Spin conditions in density-matrix bounds: acetaldehyde oxide (CH₃CHOO) with C1–C2 at 1.8 Å, (6e, 6o)

The model geometry is Cs, with these bond lengths in Å: C1–C2 1.47; C2–O1 1.26; O1–O2 1.32; C1–H1, C1–H2 1.10; C1–H3 1.09; C2–H4 1.09. Angles: O1–C2–C1 120°, O2–O1–C2 118°, H4–C2–C1 126°, H3–C1–C2 112°, H1–C1–C2 109°. Dihedrals: H1–C1–C2–O1 57°, O2–O1–C2–C1 0°, O1–C2–C1–H3 180°, H4–C2–C1–H3 0°. From there C1–C2 is set to 1.8 Å, the pieces moving rigidly. H is the Coulomb Hamiltonian of 6 electrons in the 6 natural orbitals of a CASSCF/6-31G solution, averaged equally over ³A′ and ¹A′, with 13 inner orbitals (11 a′, 2 a″) kept full. This finite model is defined by its integrals in double precision, and its lower bounds say nothing about the continuum.

Orbitals (Cs labels; main atomic weights):
1 (a′): σ(C1–C2, O1–O2); O1 2p 24%, C2 2p 23%, O2 2p 22%
2 (a′): σ(C1–C2, O1–O2); O2 2p 25%, O1 2p 24%, C1 2p 22%
3 (a″): nonbonding; O2 2p 60%, C2 2p 39%
4 (a″): π*(C2–O1, O1–O2); C2 2p 50%, O2 2p 29%
5 (a′): σ*(C1–C2, O1–O2); O2 2p 27%, C1 2p 21%, O1 2p 17%
6 (a′): σ*(C1–C2, O1–O2); C1 2p 21%, O2 2p 20%, O1 2p 19%

The determinant Φ with occupations |221100⟩ and unpaired spins up lies at −227.4419 hartree. E is H's lowest triplet eigenvalue, in millihartree (mEh) from there, and −E will be called the correlation energy. How much does each way of imposing the spin tighten the lower bound, and can the bounds order the triplet and the singlet of this H?

Energy bounds are rounded outwards (lower ones down, upper ones up). The gaps and percentages that follow come from the printed numbers.

⟨H⟩ is linear in the one- and two-electron density matrices (the moments), so its minimum under conditions that every state obeys is a lower bound, here certified in interval arithmetic. The minimizing moments are called the optimum. With annihilators a, occupations n = a†a and their total N, ⟨B†B⟩ ≥ 0 for any linear combination B of monomials aa (D), a†a† (Q) or a†a (G). For aaa (T1) or a†aa (T2), the three-electron terms cancel in ⟨B†B + BB†⟩ ≥ 0. T2′ is ⟨B†B + CC†⟩ ≥ 0, where C is of type a†aa and B adds single annihilators to it.

Full CI (93 ³A′ functions) gives a state Ψ with the leading weights |221100⟩ 0.947, |111111⟩ 0.021, |201120⟩ 0.0061, |201102⟩ 0.0059, |021120⟩ 0.0056, |021102⟩ 0.0037 and occupations 1.955, 1.948, 1.001, 0.999, 0.051, 0.046. Ψ proves E ≤ −65.402 and is numerically exact, so a lower bound's gap to that is its own slack. The lowest singlet (¹A′, led by |222000⟩ 0.813, |220200⟩ 0.131) is at most −113.113, the lowest quintet (⁵A′, led by |211110⟩ 0.317, |121110⟩ 0.236) is at most 297.7 and the lowest septet (⁷A′, led by |111111⟩ 1.00) is at most 818.1.

With only ⟨X(N − 6)⟩ = 0, for X = 1 or a†a, every spin is admitted, so the singlet caps the bound at −113.113. ⟨X(S_z − 1)⟩ = 0 admits every S ≥ 1. ⟨S²⟩ = 2 on spin-averaged moments admits mixtures, such as 2/3 singlet and 1/3 quintet (2/3×0 + 1/3×6 = 2). Those trial states give 2/3×(−113.113) + 1/3×297.7 ≈ 23.8, which is above E, so this mixture does no harm. One can also fix ⟨S²⟩ together with any S_z of the triplet. In the top component, S_z = 1, which is Ψ's and has 4 ↑ and 2 ↓ electrons, ⟨S₋S₊⟩ = 2 − 1×2 = 0, so ⟨XS₊⟩ = 0 as well.

Lower bounds on E, with gaps over the correlation energy:
imposed | moments | DQG | DQG+T1 | DQG+T1+T2′ | seconds | ⟨S²⟩ at DQG
no spin | 204 | −123.8 (89%) | −115.7 (77%) | −113.6 (74%) | 0.07/0.1/0.8 | 0.00
S², averaged | 204 | −76.23 (17%) | −65.959 (0.85%) | −65.553 (0.23%) | 0.09/0.2/0.8 | 2.00
S_z = 1 alone | 500 | −65.670 (0.41%) | −65.468 (0.10%) | −65.408 (0.0092%) | 0.3/0.5/3.2 | 2.00
S², S_z = 0 | 500 | −75.75 (16%) | −65.737 (0.51%) | −65.496 (0.14%) | 0.3/0.5/2.9 | 2.00
S², S_z = 1, S₊ | 500 | −65.663 (0.40%) | −65.467 (0.099%) | −65.408 (0.0092%) | 0.3/0.5/3.6 | 2.00

The top component closes 98% of the averaged DQG gap. In a true triplet, the projection theorem gives that component's n↑, n↓ = n/2 ± 1/2 ⟨s·S⟩ for an orbital with occupation n and spin s. At the DQG optima (uncertified):
orbital | n↑, n↓ in Ψ | top component | averaged n | averaged ⟨s·S⟩ | implied n↑, n↓
1 | 0.979, 0.976 | 0.979, 0.976 | 1.941 | 0.020 | 0.981, 0.961
2 | 0.975, 0.973 | 0.976, 0.972 | 1.935 | 0.028 | 0.982, 0.954
3 | 0.998, 0.004 | 0.997, 0.004 | 1.077 | 0.948 | 1.013, 0.065
4 | 0.996, 0.003 | 0.995, 0.003 | 0.922 | 0.949 | 0.936, −0.014
5 | 0.027, 0.024 | 0.028, 0.024 | 0.066 | 0.032 | 0.049, 0.017
6 | 0.025, 0.021 | 0.025, 0.022 | 0.059 | 0.022 | 0.041, 0.019
No triplet has n₃↑ = 1.013 or n₄↓ = −0.014.

Even in the top component, the DQG optimum violates T1, for example on orbitals 1, 2 [σ(C1–C2, O1–O2)] and 6 [σ*(C1–C2, O1–O2)]. Take B₁ = a₂↓a₁↓a₁↑ and B₂ = a₆↑a₂↓a₁↓ (braces are anticommutators).
rounded mean of | Ψ | DQG
{B₁†, B₁} = n₁↑n₁↓n₂↓ + (1−n₁↑)(1−n₁↓)(1−n₂↓) = 1 − n₁↑ − n₁↓ − n₂↓ + n₁↑n₁↓ + n₁↑n₂↓ + n₁↓n₂↓ | 0.9486 | 0.9545
{B₂†, B₂} = n₁↓n₂↓n₆↑ + (1−n₁↓)(1−n₂↓)(1−n₆↑) | 0.0011 | −0.0001
{B₁†, B₂} = [n₁↓n₂↓ − (1−n₁↓)(1−n₂↓)]a†₁↑a₆↑ = −(1 − n₁↓ − n₂↓)a†₁↑a₆↑ | −0.0287 | −0.0277
The last column's −0.0001 for B₂ is already impossible, and the cross term makes it worse. For B = B₁ + 21B₂, ⟨B†B + BB†⟩ = 0.9545 − 441×0.0001 − 42×0.0277 = −0.2530, against 0.2283 in Ψ. Alone, this 2×2 block gains next to nothing.

There too, the DQG optimum violates T2, for example on orbitals 2 [σ(C1–C2, O1–O2)], 3 [nonbonding] and 4 [π*(C2–O1, O1–O2)]. Take B₁ = a†₂↑a₄↓a₄↑ and B₂ = a†₂↑a₃↓a₃↑.
rounded mean of | Ψ | DQG
{B₁†, B₁} = (1−n₂↑)n₄↑n₄↓ + n₂↑(1−n₄↑)(1−n₄↓) = n₂↑ − n₂↑n₄↑ − n₂↑n₄↓ + n₄↑n₄↓ | 0.00239 | 0.00221
{B₂†, B₂} = (1−n₂↑)n₃↑n₃↓ + n₂↑(1−n₃↑)(1−n₃↓) | 0.00110 | 0.00132
{B₁†, B₂} = [(1−n₂↑) + n₂↑]a†₄↑a†₄↓a₃↓a₃↑ = a†₄↑a†₄↓a₃↓a₃↑ | −0.00161 | −0.00185
In the last column the cross term's size exceeds the Cauchy–Schwarz limit √(0.00221×0.00132) = 0.00171. For B = B₁ + B₂, ⟨B†B + BB†⟩ = 0.00221 + 0.00132 − 2×0.00185 = −0.00017, against 0.00027 in Ψ. Alone, this 2×2 block gains next to nothing.

With averaged moments, the DQG optimum violates T1, for example on orbitals 1, 2 [σ(C1–C2, O1–O2)], 4 [π*(C2–O1, O1–O2)] and 5, 6 [σ*(C1–C2, O1–O2)]. Take B₁ = a₅↑a₄↓a₂↑ and B₂ = a₆↑a₄↓a₁↑.
rounded mean of | averaged Ψ | DQG
{B₁†, B₁} = n₂↑n₄↓n₅↑ + (1−n₂↑)(1−n₄↓)(1−n₅↑) = 1 − n₂↑ − n₄↓ − n₅↑ + n₂↑n₄↓ + n₂↑n₅↑ + n₄↓n₅↑ | 0.015 | 0.005
{B₂†, B₂} = n₁↑n₄↓n₆↑ + (1−n₁↑)(1−n₄↓)(1−n₆↑) | 0.014 | 0.005
{B₁†, B₂} = [n₄↓ + (1−n₄↓)]a†₂↑a†₅↑a₆↑a₁↑ = a†₂↑a†₅↑a₆↑a₁↑ | −0.012 | −0.012
In the last column the cross term's size exceeds the Cauchy–Schwarz limit √(0.005×0.005) = 0.005. For B = B₁ + B₂, ⟨B†B + BB†⟩ = 0.005 + 0.005 − 2×0.012 = −0.014, against 0.005 in the averaged Ψ.

The singlet is bounded with averaged moments and ⟨S²⟩ = 0. With the top component's bounds and the two trial energies, that encloses its height above the triplet.
conditions | singlet ≥ | at least | at most
DQG | −123.62 | −123.62 − (−65.402) = −58.218 | −113.113 − (−65.663) = −47.450
DQG+T1 | −115.65 | −115.65 − (−65.402) = −50.248 | −113.113 − (−65.467) = −47.646
DQG+T1+T2′ | −113.525 | −113.525 − (−65.402) = −48.123 | −113.113 − (−65.408) = −47.705
DQG proves that the singlet is the lower of the two in these orbitals, and the last rung pins the splitting to a width of 0.418, or 0.88% of the trial energies' difference.